Ground state of 5 logarithmic charges on the interval (0, 1) beside 2 fixed charges

5 classical unit charges move on the interval (0, 1), with the pair energy −ln|x − x′|. Each also has the energy U(x) = −ln|x| − 3 ln|x − 1|, from a charge 1 fixed at 0 and a charge 3 fixed at 1. Find the lowest energy E₀, and how close small clusters come to it from below.

Bounds are rounded outwards (lower ones down, upper ones up). Gaps come from the printed bounds.

With the order fixed, every term is convex, so the energy lies above its tangent plane and a stationary point is that sector's minimum. Following Stieltjes, let y = Π(x − x_i). The force on x_i from the other mobile charges is y″/(2y′), and must equal U′ = −1/x − 3/(x − 1). So (x² − x)y″ + (8x − 2)y′ vanishes at all 5 zeros of y, and is a multiple of y. The leading power fixes the factor as 60.

The operator acts as x ↦ 8x − 2, x² ↦ 18x² − 6x, x³ ↦ 30x³ − 12x², x⁴ ↦ 44x⁴ − 20x³, x⁵ ↦ 60x⁵ − 30x⁴. Matching powers from the top, each coefficient is the one before times −15/8, −2/3, −2/7, −3/26, −1/30, so y is proportional to the shifted Jacobi polynomial 728x⁵ − 1365x⁴ + 910x³ − 260x² + 30x − 1, with zeros at 0.055, 0.176, 0.348, 0.547, 0.749.

The energy needs only symmetric functions. The discriminant Π(x_i − x_j)² is 2⁻¹⁸·3³·5⁵·7⁻⁵·13⁻⁵, while |y(0)| = 2⁻³·7⁻¹·13⁻¹ and |y(1)| = 2⁻²·3·13⁻¹. So
E₀ = 18 ln 2 − 4.5 ln 3 − 2.5 ln 5 + 3.5 ln 7 + 6.5 ln 13,
which lies between 26.992155 and 26.992156.

Cluster bounds, for comparison. Averaging over all subsets of m charges, E is 20/(m(m − 1)) times the mean energy of a subset in the weaker field tU, with t = (m − 1)/4. The same equation gives a subset's minimum. The last column is the gap per pair, relative to the unit coupling.
m | t | polynomial | best positions | minimum | factor | lower bound | gap
2 | 1/4 | 16x² − 12x + 1 | 0.095, 0.655 | 2.14709 | 10 | 21.470 | 55%
3 | 1/2 | 56x³ − 63x² + 18x − 1 | 0.073, 0.347, 0.705 | 7.37750 | 10/3 | 24.591 | 24%
4 | 3/4 | 1408x⁴ − 2112x³ + 1008x² − 168x + 7 | 0.062, 0.233, 0.474, 0.732 | 15.64720 | 5/3 | 26.078 | 9.1%